Lower bounds from smaller clusters, for a biexciton with hole mass 1 and electron masses 5 and 2

Four point charges move in continuous three-dimensional space, with H = Σ pᵢ²/2mᵢ + Σᵢ<ⱼ qᵢqⱼ/rᵢⱼ and ħ = 1. Particles 1 to 4 have charges −1, −1, +1, +1 and masses 5, 2, 1, 1. E is the bottom of the spectrum, at zero total momentum, with identical particles symmetric in space. Labels such as 13 name groups of particles. Bound E by splitting H.

Bounds are rounded outwards (lower ones down, upper ones up). Gaps, and percentages of them, come from the printed numbers.

If H is split into pieces, E is at least the sum of their ground energies. An attraction −g/r with kinetic energy νk²/2, where the momentum k is conjugate to the separation, has the ground energy −g²/(2ν). An isolated pair has ν = 1/mᵢ + 1/mⱼ:
attracting pairs | g | ν | energy alone
13, 14 | 1 | 1.2 | −5/12
23, 24 | 1 | 1.5 | −1/3

Drop the repulsions (12, 34) and divide each particle's kinetic energy equally among its attractions. Rounded down, the pairs get ν₁₃ = ν₁₄ = 0.6; ν₂₃ = ν₂₄ = 0.75, so E ≥ −½[2 × 1/0.6 + 2 × 1/0.75] = −3.0000. Better, particle 1 gives 0.5 to 13 and 0.5 to 14; 2 gives 0.5 to 23 and 0.5 to 24; 3 gives 0.58 to 13 and 0.42 to 23; 4 gives 0.58 to 14 and 0.42 to 24. Then ν₁₃ = ν₁₄ = 0.68; ν₂₃ = ν₂₄ = 0.67, and E ≥ −½[2 × 1/0.68 + 2 × 1/0.67] ≥ −2.9632.

At zero total momentum p₁ can be eliminated, and any combination Σcₙpₙ with cⱼ − cᵢ = 1 (and c₁ = 0) is conjugate to the separation of i and j. A semidefinite program picks
k₁₃ = 0.361p₂ + p₃ + 0.191p₄, ν₁₃ = 0.887
k₁₄ = 0.361p₂ + 0.191p₃ + p₄, ν₁₄ = 0.887
k₂₃ = −0.486p₂ + 0.514p₃ − 0.137p₄, ν₂₃ = 0.989
k₂₄ = −0.486p₂ − 0.137p₃ + 0.514p₄, ν₂₄ = 0.989
To three decimals, Σνk² is 0.698p₂² + 1.199p₃² + 1.199p₄² + 0.4p₂·p₃ + 0.4p₂·p₄ + 0.399p₃·p₄, and twice the kinetic energy is 0.7p₂² + 1.2p₃² + 1.2p₄² + 0.4p₂·p₃ + 0.4p₂·p₄ + 0.4p₃·p₄. Unrounded, the latter minus the former is positive semidefinite. So E ≥ −½[2 × 1/0.887 + 2 × 1/0.989] ≥ −2.1386.

A triple can also keep part of a repulsion. Each takes a positive part of the kinetic form, which fixes its three ν (rounded here, with their shares of the isolated values; the rest of each is spent in triples that lack that pair). Its energy is at least inf (hφ)/φ for its Hamiltonian h and any φ > 0 (Barta). Here log φ is a polynomial of 255 terms in compactified distances, and Bernstein expansions verify the infimum. With optimized shares:
134: potential −0.5/r₁₃ − 0.5/r₁₄ + 0.56/r₃₄, with ν₁₃ = 0.4874 (41%), ν₁₄ = 0.4874 (41%), ν₃₄ = 0.1683 (8.4%). Its pair 13 alone would have −0.2565, and the triple is above −0.25917.
234: potential −0.39/r₂₃ − 0.39/r₂₄ + 0.44/r₃₄, with ν₂₃ = 0.5037 (34%), ν₂₄ = 0.5037 (34%), ν₃₄ = 0.0480 (2.4%). Its pair 23 alone would have −0.1510, and the triple is above −0.15559.
123 (and likewise 124): potential −0.5/r₁₃ − 0.61/r₂₃ + 0.5/r₁₂, with ν₁₃ = 0.6694 (56%), ν₂₃ = 0.9095 (61%), ν₁₂ = 0.0501 (7.2%). Its pair 23 alone would have −0.2046, and the triple is above −0.24367.
So E ≥ −0.25917 − 0.15559 − 2 × 0.24367 ≥ −0.9021.

Alternatively, keep all six forces. At each distance R of its nuclei, a hydrogen molecule's electrons lie above the clamped curve W(R), which includes 1/R and is bounded below separately. Let −ε(s) be the resulting lower bound on the nuclear motion sk²/2 + W, so that ε(0) = 1.1746. Reversing all charges, let 3 and 4 play the molecule's electrons, with an inverse mass of at least a = 1, and keep only the relative motion of 1 and 2, whose inverse masses, rounded down, add up to ν = 0.7. Scaling gives s = ν/a ≥ 0.7, and E ≥ −ε/a = −1.0118/1 ≥ −1.0118. Better, give a share θ of the whole potential to this molecule, with a = 0.994, and the rest to a second, of opposite charges, in which 1 and 2 play the electrons, with inverse mass b = 0.2. What is left lets the nuclei vibrate with s = (0.7 − 2b)/a ≥ 0.3 and (2 − 2a)/b ≥ 0.06. So E ≥ −1.0424θ²/a − 1.1066(1 − θ)²/b, whose maximum, near θ = 0.841, is at least −0.8816. The value ε = 1.0118 isn't set by the well, but is all that is proved about W beyond R = 170.

From above, 200 correlated Gaussians give E ≤ −0.7839, in ball arithmetic. Relative to that energy:
pieces | E ≥ | gap | seconds
pairs, equal shares | −3.0000 | 283% | –
pairs, tuned shares | −2.9632 | 278% | –
pairs, mixed momenta | −2.1386 | 173% | 0.02
triples | −0.9021 | 15% | 55
one hydrogen molecule | −1.0118 | 29% | –
two hydrogen molecules | −0.8816 | 12% | –
Thus −0.8816 ≤ E ≤ −0.7839, from the row for two hydrogen molecules. Triples close 91% of the gap that pairs leave.

The rest is uncertified. The triples' own trial energies add up to −0.8968, so up to about 4.5% of their gap comes from bounding them, and the rest from the splitting. With the repulsions dropped, the best triples would give about −2.06. In the Gaussian state the repulsion is 0.364 (12) and 0.347 (34), or 52% of the pairs' gap of 1.3547. Each triple's mean in that state exceeds its bound. The last column is the loss, relative to |E|, of the best splitting without that triple and its copies.
triple | mean | excess, over all copies | loss without it
134 | −0.22230 | 0.03687 | 19%
234 | −0.12181 | 0.03378 | 15%
123 (×2) | −0.21993 | 0.04748 | 72%

The relaxations' optimal ⟨1/r⟩, beside the Gaussian state's:
pairs | coupling | pairs' optimum | triples' optimum | Gaussians
12 | +1 | dropped | 0.36 | 0.364
13, 14 | −1 | 1.13 | 0.66 | 0.620
23, 24 | −1 | 1.01 | 0.55 | 0.519
34 | +1 | dropped | 0.27 | 0.347